Lowest energy at 5/2 flux quanta per cell in a hexagonal lattice with plane group p6mm

A spinless charge in the infinite plane has H = (−i∇ − A)² + V, with

V = 0.1 C₁ + 0.05 C₂ − 0.05 C₃
C₁ = cos x + cos y + cos(x − y)
C₂ = cos 2x + cos 2y + cos(2x − 2y)
C₃ = cos(3x − 2y) + cos(3x − y) + cos(2x − 3y) + cos(2x + y) + cos(x − 3y) + cos(x + 2y)

The coordinates are the phases bᵢ·r of the cell's reciprocal basis, so ∇² = ∂x² + ∂x∂y + ∂y², with energies in units of ħ²b₁²/2m. Reciprocal vectors G = (h, j) have integer entries, and |G|² = h² + hj + j². Lengths are in units of 1/b₁. The field B = curl A is uniform, and B times the cell's area is 2π × 5/2. Bound the bottom E₀ of the spectrum.

Bounds are rounded outwards (lower ones down, upper ones up) unless marked ≈, and the factors exp(−X/2) and √(1 − exp(−X)) below are rounded up. Percentages come from the printed numbers.

The cell's area is 4π²/√0.75, so B ≈ 0.344581, and without V the Landau levels are (2n + 1)B. Term by term V ≥ −(0.1×3 + 0.05×3 + 0.05×6) = −0.75, and subdividing the cell proves V ≥ v = −0.286. Hence E₀ ≥ B + v ≥ 0.0585. By the diamagnetic inequality, E₀ is also at least its value with no field, which plane waves put above −0.0153. To mix the two, let K = (−i∇ − A)² ≥ B and write H = 0.9K + (0.1K + V). The bracket is at least the bottom of −0.1∇² + V, which plane waves put above −0.0751. So E₀ ≥ 0.9B − 0.0751 ≥ 0.2350, better than either.

Let P project on the lowest Landau level. It turns a wave exp(iG·r) into exp(−X/2) times a unitary, with X = |G|²/2B. These are the waves of V and V²:

wave | G² | sum of coefficients' sizes ≤ | X | exp(−X/2) ≤
C₁ | 1 | 3 | 1.451 | 0.485
C₂ | 4 | 3 | 5.804 | 0.055
C₃ | 7 | 6 | 10.2 | 0.007
C₄ = cos(2x − y) + cos(x − 2y) + cos(x + y) | 3 | 3 | 4.35 | 0.114
C₅ = cos 3x + cos 3y + cos(3x − 3y) | 9 | 3 | 13.1 | 0.002
C₆ = cos(4x − 2y) + cos(2x − 4y) + cos(2x + 2y) | 12 | 3 | 17.4 | 0.001
C₇ = cos(4x − 3y) + cos(4x − y) + cos(3x − 4y) + cos(3x + y) + cos(x − 4y) + cos(x + 3y) | 13 | 6 | 18.9 | 0.001
C₈ = cos 4x + cos 4y + cos(4x − 4y) | 16 | 3 | 23.2 | 0.001
C₉ = cos(5x − 3y) + cos(5x − 2y) + cos(3x − 5y) + cos(3x + 2y) + cos(2x − 5y) + cos(2x + 3y) | 19 | 6 | 27.6 | 0.001
C₁₁ = cos 5x + cos 5y + cos(5x − 5y) | 25 | 3 | 36.3 | 0.001
C₁₂ = cos(6x − 3y) + cos(3x − 6y) + cos(3x + 3y) | 27 | 3 | 39.2 | 0.001
C₁₃ = cos(6x − 4y) + cos(6x − 2y) + cos(4x − 6y) + cos(4x + 2y) + cos(2x − 6y) + cos(2x + 4y) | 28 | 6 | 40.6 | 0.001

So ‖PVP‖ ≤ 0.3×0.485 + 0.15×0.055 + 0.3×0.007 = 0.15585. Each wave leaks out of the level with amplitude √(1 − exp(−X)), so the squared coupling to higher levels is at most (0.3×0.876 + 0.15×0.999 + 0.3×1)² ≤ 0.5079. It's also at most ‖PV²P‖, and
V² = 0.02625 + 0.0125 C₁ − 0.0025 C₂ + 0.0025 C₃ + 0.0075 C₄ − 0.01 C₅ − 0.005 C₆ − 0.0075 C₇ + 0.00375 C₈ − 0.0025 C₉ + 0.0025 C₁₁ + 0.0025 C₁₂ + 0.00125 C₁₃
makes that at most 0.02625 + 0.0375×0.485 + 0.0075×0.055 + 0.015×0.007 + 0.0225×0.114 + 0.03×0.002 + 0.015×0.001 + 0.045×0.001 + 0.01125×0.001 + 0.015×0.001 + 0.0075×0.001 + 0.0075×0.001 + 0.0075×0.001 ≤ 0.0477. The two blocks of H are at least B − 0.15585 ≥ 0.18873 and 3B + v ≥ 0.74774. The 2×2 matrix with that diagonal and squared coupling 0.0477 gives E₀ ≥ 0.1135, which is no improvement. From above, the level's Gaussian state damps each wave by exp(−X). Centred at (2/3, 4/3)π, where C₁ ≈ −1.50, C₂ ≈ −1.50 and C₃ ≈ −3.00, it gives E₀ ≤ 0.3093.

The unitaries for (1, 0) and (0, 1) commute up to exp(±2πi × 2/5), so they reduce to 5×5 clock and shift matrices, times phases exp(iθ₁) and exp(iθ₂). Now let P keep N levels. At each θ, Ritz's method gives an upper bound. Any E < (2N + 1)B + v is a lower one if no eigenvalue falls below it on subtracting [PV²P − (PVP)²]/[(2N + 1)B + v − E] (Schur). The best state's energy is stationary in θ, so a grid of half-spacing δ misses it by at most ½Σ|V(G)|(|h| + |j|)²δ² ≈ 3.40δ², an allowance that the lower bounds include.

N | (2N + 1)B + v | E₀ ≥ | E₀ ≤ | width/(B − E₀) | allowance for θ | time
1 | 0.75 | 0.2496 | 0.2776 | 40% | 0.00046 | 1.9 s
2 | 1.44 | 0.2654 | 0.2774 | 17% | 0.00046 | 2.6 s
4 | 2.82 | 0.2714 | 0.2764 | 7.1% | 0.00046 | 2.6 s
8 | 5.57 | 0.2733 | 0.2751 | 2.6% | 0.00046 | 7.8 s
20 | 13.84 | 0.27371 | 0.27418 | 0.67% | 0.00046 | 28 s

So 0.27371 ≤ E₀ ≤ 0.27418, and the lattice lowers the energy by between 0.07040 and 0.07088. The table's percentages take B − E₀ as 0.07040. The lowest level's upper bound alone finds 95% of the proved 0.07040. At other fields:

flux quanta | B | E₀ | B − E₀
0 | 0 | [−0.0153, −0.0152] | [0.0152, 0.0153]
2 | 0.27566 | [0.2058, 0.2062] | [0.0694, 0.0699]
5/2 | 0.344581 | [0.27371, 0.27418] | [0.07040, 0.07088]
6 | 0.82699 | [0.7270, 0.7275] | [0.0994, 0.1000]